TM gap above band 4 of a rectangular photonic crystal of round rods, with plane group pg

Light in the plane of an infinite crystal obeys −∇²E = (2πν)² εE, for the field perpendicular to the plane, where ν is 1 over the vacuum wavelength. The cell is spanned by perpendicular vectors of lengths 1 and 1.25. With centres in fractional coordinates, ε = 12 in discs of radius 0.1 centred at (0.05, 0.55) and (0.95, 0.05); ε = 12 in discs of radius 0.08 centred at (1/2, 1/4) and (1/2, 3/4); and ε = 1 elsewhere. Bound max ν₄(k) and min ν₅(k) over the Brillouin zone.

Bounds, including that on |k|, are rounded outwards (lower ones down, upper ones up). So are the percentages that bound gap/midgap, which come from the printed bounds on ν.

Wave vectors are listed in the reciprocal basis, so exp(2πi G·r) is periodic for integers G = (h, j), and |G|² = h² + 0.64j². The discs fill f = 2×π×0.1²/1.25 ≈ 0.05027 and 2×π×0.08²/1.25 ≈ 0.03217 of the cell. So ε has mean 1.907 and Fourier coefficients 11 × Σ f F S, where F = 2J₁(x)/x at x = 2π|G| × radius, and S is the mean of exp(−2πi G·r) over the centres. These are the first few, with each entry calculated from unrounded values:

G | G² | x | F | S | coefficient
(0, 1) | 0.64 | 0.50, 0.40 | 0.969, 0.980 | 0, 0 | 0
(1, 0) | 1 | 0.63, 0.50 | 0.951, 0.969 | 0.951, −1 | 0.158
(1, 1) | 1.64 | 0.80, 0.64 | 0.921, 0.949 | 0.095 + 0.294i, 0 | 0.049 + 0.150i
(0, 2) | 2.56 | 1.01, 0.80 | 0.879, 0.921 | 0.809 − 0.588i, −1 | 0.067 − 0.286i
(1, 2) | 3.56 | 1.19, 0.95 | 0.834, 0.892 | 0.769 − 0.559i, 1 | 0.670 − 0.258i
(2, 0) | 4 | 1.26, 1.01 | 0.815, 0.879 | 0.809, 1 | 0.676
(2, 1) | 4.64 | 1.35, 1.08 | 0.788, 0.860 | 0.182 + 0.559i, 0 | 0.079 + 0.244i

Write [g] for a function's matrix in the kept plane waves. Ritz's method, with [ε], gives upper bounds. By Cauchy–Schwarz, multiplication by a positive g is at least the operator that is [1/g]⁻¹ on those waves and 0 on the rest. Apply that to g = c − ε, with a constant c > 12. The omitted waves then decouple and see ε = c. So replacing [ε] by c − [1/g]⁻¹ gives lower bounds, so long as each omitted wave has |k + G|² ≥ cν².

Symmetry and time reversal leave 1/4 of the zone, a quadrilateral with corners Γ = (0, 0), Y = (0, 1/2), X = (1/2, 0) and S = (1/2, 1/2). There |k| ≤ 0.6404, so c = (least omitted |G| − 0.6404)²/0.96², rounded down, serves up to ν = 0.96. Where a coarse search puts the edges:

waves | next G² | c | ν₄ at (0, 3/8) | ν₅ at (3/8, 0) | time
15 | 4 | 2 | ≤ 0.607, no lower bound | ≤ 0.876, no lower bound | 4 ms
47 | 11.56 | 8.26 | ≤ 0.559, no lower bound | ≤ 0.859, no lower bound | 8 ms
133 | 35.24 | 30.4 | [0.535, 0.549] | [0.823, 0.841] | 82 ms
353 | 89.96 | 84.8 | [0.5451, 0.5481] | [0.8347, 0.8378] | 0.8 s

With 353 waves, the symmetry points and corners have:

k | vacuum ν² | ν₄ | ν₅
Γ | 0, 16/25 (×2), 1 (×2) | [0.530, 0.534] | [0.856, 0.860]
Y | 4/25 (×2), 29/25 (×4) | [0.543, 0.547] | [0.896, 0.901]
X | 1/4 (×2), 0.89 (×4) | [0.541, 0.545] | [0.836, 0.840]
S | 0.41 (×4), 1.69 (×4) | [0.450, 0.453] | [0.872, 0.876]

The quadratic form is convex in k. So on a triangle, the top Ritz value in the centre's four lowest states is greatest at a corner, and bounds ν₄ from above. Five triangles give ν₄ ≤ 0.5867:

corners | its ν there
Γ, Y, (1/4, 1/4) | 0.5601, 0.5685, 0.5470
Γ, X, (1/4, 1/4) | 0.5867, 0.5711, 0.5505
(1/4, 1/4), Y, (1/4, 1/2) | 0.5422, 0.5717, 0.5243
(1/4, 1/4), (1/4, 1/2), S | 0.5555, 0.5231, 0.4691
(1/4, 1/4), X, S | 0.5484, 0.5814, 0.4807

For ν₅, take the lower-bound form, replace it by its tangent in k at the centre, and add a large penalty, of rank four, on its own four lowest states there. The least eigenvalue is then at most ν₅², and concave in k, so it's least at a corner. Five triangles give ν₅ ≥ 0.7985:

corners | its ν there
Γ, Y, (1/4, 1/4) | 0.8232, 0.8732, 0.8410
Γ, (1/4, 0), (1/4, 1/4) | 0.8400, 0.8333, 0.8374
(1/4, 0), X, (1/4, 1/4) | 0.8322, 0.8147, 0.8376
(1/4, 1/4), Y, S | 0.8454, 0.8590, 0.8306
(1/4, 1/4), X, S | 0.8401, 0.7985, 0.8431

Now bisect the worst cell repeatedly, each half keeping its parent's bound if that is better.

triangles | max ν₄ ≤ | min ν₅ ≥ | gap/midgap ≥ | time
2 + 2 | 0.6123 | 0.7774 | 23.7% | 0.7 s
5 + 5 | 0.5867 | 0.7985 | 30.5% | 2.1 s
20 + 20 | 0.5525 | 0.8333 | 40.5% | 9.4 s
80 + 80 | 0.5481 | 0.8347 | 41.4% | 35 s

So 0.5481 < ν < 0.8347 has no TM mode. Conversely ν₄ ≥ 0.5451 at (0, 3/8) and ν₅ ≤ 0.8378 at (3/8, 0), which encloses both edges and limits the ratio to 42.4%. Before rounding, the cutoff's uncertainty in those two levels makes up nearly all of the enclosures' combined width. Those two Ritz states hold 85% and 32% of their electric energy where ε = 12.

TE modes fill this gap: band 2 runs from below 0.373 at Y to above 0.703 at Γ and band 3 runs from below 0.602 at S to above 0.929 at Y.

With 147 waves and other sizes:

radius | max ν₄ | min ν₅
0.085, 0.065 | [0.583, 0.615] | [0.863, 0.884]
0.095, 0.075 | [0.543, 0.569] | [0.832, 0.862]
0.105, 0.085 | [0.510, 0.533] | [0.794, 0.822]
0.115, 0.095 | [0.482, 0.503] | [0.750, 0.778]

Raising ε anywhere lowers every frequency, so 0.615 < ν < 0.75 stays free of TM modes even if each radius errs independently by up to 0.015.